Temple's bound with a proved gap for a 12-site piece of the square lattice in the Hubbard model

The sites, with one orbital each, lie on a square grid:

 1   2   3   4   5   6
     7   8   9  10
        11  12

The 15 nearest-neighbour bonds are 1–2–3–4–5–6, 7–8–9–10, 11–12, 2–7, 3–8, 4–9, 5–10, 8–11 and 9–12. The Hamiltonian is H = −t Σ hᵢⱼ + U Σ nᵢ↑nᵢ↓, where hᵢⱼ = Σσ (c†ᵢσ cⱼσ + h.c.) hops along a bond. Here t = 1 and U = 2, so energies are in units of t.

With six electrons and total spin 0, this finite lattice model has 15,730 multiplets, with energies E₀ ≤ E₁ ≤ …. We bound E₀ from both sides, using only products of the Hamiltonian with vectors.

Bounds are rounded outwards: lower ones (including Temple's ρ) down, and upper ones (the mean energies) up. Differences and percentages come from the printed numbers.

Temple's inequality says that a state with mean energy m and variance σ² gives E₀ ≥ m − σ²/(ρ − m), provided that m < ρ ≤ E₁. It follows from ⟨(H − E₀)(H − ρ)⟩ ≥ 0. A Ritz value for E₁ is an upper bound, so it can't serve as ρ. But the repulsion is positive, so no level Eⱼ falls as U grows, and at U = 0 all are known. The one-electron levels are ±2.8794, ±1.8794, ±1.5321, ±0.6527, ±0.5321 and ±0.3473. Listing their occupations from the lowest up, the free singlets begin:

level | occupations | energy
E₀ | 222 | −12.5818
E₁ | 2211 | −11.7024
E₂ | 22101 | −11.5818
E₃ | 221001 | −11.3970
E₄ | 2121 | −11.3551
E₅ | 21201 | −11.2345
E₆ | 212001 | −11.0497
E₇ | 2202 | −10.8230

The free E₁ gives ρ = −11.703, but at U = 2 the best trial state has m = −11.2850587, which is above it. So start from E₇ ≥ −10.823 and raise U in steps, with the start and the steps planned from the numerical low spectrum up to the final U. Eⱼ ≥ x means that at most j levels lie below x, so finding i of them in a window under x leaves at most j − i below the window, there and at all larger U. Residuals verify each value to 10⁻⁴ (0.3 s in all, without the planning).

U | known | eigenvalues found below that | conclusion
0.25 | E₇ ≥ −10.823 | −10.84492 | E₆ ≥ −10.846
0.45 | E₆ ≥ −10.846 | −10.8749 | E₅ ≥ −10.875
0.6 | E₅ ≥ −10.875 | −10.8878, −10.9305 | E₃ ≥ −10.931
0.85 | E₃ ≥ −10.931 | −10.9551 | E₂ ≥ −10.956
1 | E₂ ≥ −10.956 | −10.96691 | E₁ ≥ −10.968

So ρ = −10.968 is valid at U = 2, whereas such a chain from E₅ or E₆ is estimated to end near −11.46 or −11.27. The trial states are Lanczos vectors grown from the free ground singlet, which has Σ⟨nᵢ↑nᵢ↓⟩ = 2×0.0139 + 2×0.1461 + 2×0.0583 + 2×0.0371 + 2×0.0945 + 2×0.0668 = 0.8334, and so m ≈ −12.5818 + 2×0.8334. The tridiagonal matrix begins with −10.91, −4.27, −1.90, 0.49, 1.62 on its diagonal and 1.47, 2.81, 4.80, 5.38 beside it. Lehmann's bound is Temple's for the vector of the same Krylov space that makes it highest. Widths are shares of the 0.370 that m gains in all.

Lanczos steps | m ≥ E₀ | σ² | ρ − m | Temple | width | Lehmann | width
0 | −10.915 | 2.16 | −0.053 | no bound | – | no bound | –
1 | −11.2251 | 0.338 | 0.2571 | −12.54 | 355% | −12.39 | 315%
2 | −11.265 | 0.112 | 0.297 | −11.65 | 104% | −11.54 | 74%
3 | −11.278 | 0.0396 | 0.310 | −11.41 | 36% | −11.363 | 23%
4 | −11.2821 | 0.0182 | 0.3141 | −11.341 | 16% | −11.316 | 9.2%
6 | −11.2845 | 0.00290 | 0.3165 | −11.2937 | 2.5% | −11.2899 | 1.5%
8 | −11.28495 | 0.000487 | 0.31695 | −11.2865 | 0.42% | −11.28583 | 0.24%
10 | −11.28503 | 0.000112 | 0.31703 | −11.28539 | 0.097% | −11.28522 | 0.051%
12 | −11.28505213 | 0.0000304 | 0.31705213 | −11.285149 | 0.026% | −11.285095 | 0.012%
15 | −11.2850587 | 0.0000040 | 0.3170587 | −11.285072 | 0.0036% | −11.285065 | 0.0017%

Taking E₀ ≈ −11.2850587, after two steps the upper bound is off by 0.020 and Temple's by 0.36. The inequality allows the admixed states to sit at ρ, 0.317 above E₀, while their typical excitation energy σ²/(m − E₀) is 0.112/0.020 ≈ 5.6. The numerical E₁ ≈ −10.428 in place of ρ would narrow Temple's last bracket by a factor of 2.70. Temple's last bound is −11.285072, and Lehmann's best gives −11.285065 ≤ E₀ ≤ −11.2850587. This singlet is nondegenerate, with the next at least 0.3170587 higher.